Lehmann's bounds on four ¹Σ⁺ levels of Li₃⁷⁺ (line with spacings R and 3R/2, R = 0.8 bohr)

Two electrons move in the continuum around fixed nuclei: Li(1), Li(2) and Li(3) lie on a line in that order, with spacings R and 3R/2, where R = 0.8. In atomic units Ĥ = h₁ + h₂ + 1/r₁₂, with h = −∇²/2 − 3/r_Li(1) − 3/r_Li(2) − 3/r_Li(3). Energies omit the nuclear repulsion, 9/0.8 + 9/1.2 + 9/2 = 23.25. The point group is C∞v, of whose rotations about the z axis only multiples of 45° are used to sort the states. In the sector ¹Σ⁺ (totally symmetric), the levels are E₀ ≤ E₁ ≤ …, with each multiplet counted once. Enclose the lowest few together.

Energy bounds are rounded outwards (lower ones and ρ down, upper ones up), and certified gaps are rounded up. Heights above E₀ and their percentages come from the printed bounds.

The states of h below −1.85 are counted by the eigenvalues above 1 of its Birman–Schwinger kernel. Expanding that in 1950 Sturmians, with a bound on the rest, shows that eigenvalue number 32 is at most 0.98, so there are only 31: 11×σ + 6×π + 3×δ + φ. Gaussian orbitals |i⟩ approximate those, and 3×π + 5×σ + δ more allow for correlation. Bounds on their residuals prove h ≥ Σ eᵢ|i⟩⟨i| − 1.85(1 − P), where P projects on all 44. These are the main ones used below, with their radius about the centre of charge, their mean inverse distance from each kind of centre (which shows where they sit) and their e:

orbital | √⟨r²⟩ | ⟨1/r_Li(1)⟩ | ⟨1/r_Li(2)⟩ | ⟨1/r_Li(3)⟩ | e
1σ | 0.687 | 1.91 | 2.67 | 0.75 | −11.178
2σ | 1.04 | 1.40 | 1.17 | 2.04 | −8.818
3σ | 1.06 | 1.72 | 1.69 | 1.69 | −7.739
4σ | 1.4 | 0.81 | 1.03 | 0.76 | −4.588

Without repulsion a configuration has its bare energy, the sum of its e. A state with an electron outside P is only known to lie above −11.178 − 1.85 = −13.028, a ceiling on every bound from these orbitals. Bazley's projection restores part of the repulsion: by Cauchy–Schwarz, 1/r₁₂ is at least the operator that is (Q r₁₂ Q)⁻¹ on a set Q of configurations and 0 elsewhere, so that replacement lowers every level.

Alone in Q, a configuration is lifted by 1/⟨r₁₂⟩, which is less than its true ⟨1/r₁₂⟩, while the others stay at their bare energies. The lowest few are:

sector | configuration | bare | ⟨r₁₂⟩ | bare + 1/⟨r₁₂⟩ | ⟨1/r₁₂⟩
¹Σ⁺ | (1σ)² | −11.178 − 11.178 = −22.356 | 0.7442 | −21.01 | 1.80
¹Σ⁺ | 1σ 2σ | −11.178 − 8.818 = −19.996 | 1.093 | −19.08 | 1.29
¹Σ⁺ | 1σ 3σ | −11.178 − 7.739 = −18.917 | 1.058 | −17.97 | 1.56
¹Σ⁺ | (2σ)² | −8.818 − 8.818 = −17.636 | 1.213 | −16.81 | 1.30
¹Σ⁺ | 2σ 3σ | −8.818 − 7.739 = −16.557 | 0.8518 | −15.38 | 1.71
¹Σ⁺ | 1σ 4σ | −11.178 − 4.588 = −15.766 | 1.444 | −15.07 | 0.941
¹Σ⁺ | (3σ)² | −7.739 − 7.739 = −15.478 | 1.300 | −14.71 | 1.24

That projection supplies a ρ ≤ Eₙ. Take the lowest n Ritz functions ψ of K correlated Gaussians, with upper bounds λ and residuals r = (Ĥ − λ)ψ. If their matrix of (Ĥ − x)(Ĥ − ρ) has k negative eigenvalues, then at least k levels lie between x and ρ, so Eₙ₋ₖ > x. That is Lehmann's bound. Even with half its kinetic energy, h is certified to stay above −16.7. So with T the electrons' kinetic energy and any s > 0, Ĥ + c ≥ (T + s)/2 for c = 33.4 + s/2. Dividing the product by Ĥ + c gives a weighted bound, in which (ρ + c)μ takes the place of ‖r‖² when x is near λ, for a certified μ ≥ 2⟨r|(T + s)⁻¹|r⟩. For comparison, "one by one" estimates the gap from applying that to single functions from the top down, each taking as its ρ the better of the result for the level above and Bazley's bound on it.

¹Σ⁺ has 16·17/2 (σ⊗σ) + 9·10/2 (π⊗π) + 4·5/2 (δ⊗δ) + 1·2/2 (φ⊗φ) = 192 configurations. With Q made from the lowest orbitals:

orbitals | size of Q | E₀ ≥ | E₁ ≥ | E₂ ≥ | E₃ ≥ | E₄ ≥
1 | 1 | −21.013 | −19.996 | −18.917 | −17.636 | −16.557
2 | 3 | −20.988 | −19.058 | −18.917 | −16.766 | −16.557
3 | 6 | −20.932 | −19.033 | −17.676 | −16.624 | −15.766
5 | 7 | −20.921 | −19.033 | −17.675 | −16.623 | −15.766
8 | 13 | −20.889 | −19.023 | −17.668 | −16.616 | −15.263
12 | 25 | −20.880 | −19.002 | −17.628 | −16.589 | −15.233
18 | 47 | −20.867 | −18.999 | −17.607 | −16.584 | −15.202
31 | 94 | −20.860 | −18.992 | −17.589 | −16.574 | −15.186
37 | 134 | −20.823 | −18.978 | −17.572 | −16.551 | −15.146
44 | 192 | −20.772 | −18.956 | −17.457 | −16.511 | −15.058

Take n = 4, ρ = −15.058, s = 10 and c = 38.4. In brackets is each Ritz value's gap to its weighted lower bound, with both rounded outwards:

K | λ₀ | λ₁ | λ₂ | λ₃ | seconds
8 | −20.155 (13.289) | −18.196 (6.632) | −16.742 (7.056) | −15.434 (6.784) | 0.5
16 | −20.539 (2.574) | −18.725 (2.798) | −17.128 (3.789) | −16.174 (3.694) | 1.0
32 | −20.641 (0.303) | −18.873 (0.596) | −17.262 (1.204) | −16.381 (1.963) | 1.9
64 | −20.668 (0.064) | −18.911 (0.115) | −17.312 (0.251) | −16.435 (0.489) | 4.3
128 | −20.6737 (0.0075) | −18.918 (0.016) | −17.322 (0.034) | −16.447 (0.065) | 14
256 | −20.67432 (0.00085) | −18.9198 (0.0017) | −17.3235 (0.0037) | −16.4488 (0.0070) | 52

At K = 256, the certified gaps compare with the estimates from the matrix's diagonal alone:

level | ‖r‖²/(ρ − λ) | unweighted gap | μ(ρ + c)/(ρ − λ) | weighted gap | one by one
E₀ | 2.79/5.61632 ≈ 0.50 | 0.51 | 0.000201·23.342/5.61632 ≈ 0.00084 | 0.00085 | 0.0022
E₁ | 3.06/3.8618 ≈ 0.79 | 0.82 | 0.000267·23.342/3.8618 ≈ 0.0016 | 0.0017 | 0.0035
E₂ | 2.99/2.2655 ≈ 1.3 | 1.5 | 0.000349·23.342/2.2655 ≈ 0.0036 | 0.0037 | 0.0088
E₃ | 3.22/1.3908 ≈ 2.3 | 2.2 | 0.000415·23.342/1.3908 ≈ 0.0070 | 0.0070 | 0.0070

level | leading configurations (uncertified) | best enclosure | height above E₀
E₀ | (1σ)² 97% | [−20.67517, −20.67432] | —
E₁ | 1σ 2σ 88%, 1σ 3σ 10% | [−18.9215, −18.9198] | [1.75282, 1.75537] (±0.073%)
E₂ | 1σ 3σ 79%, 1σ 2σ 10% | [−17.3272, −17.3235] | [3.34712, 3.35167] (±0.068%)
E₃ | (2σ)² 85%, 1σ 3σ 7% | [−16.4558, −16.4488] | [4.21852, 4.22637] (±0.093%)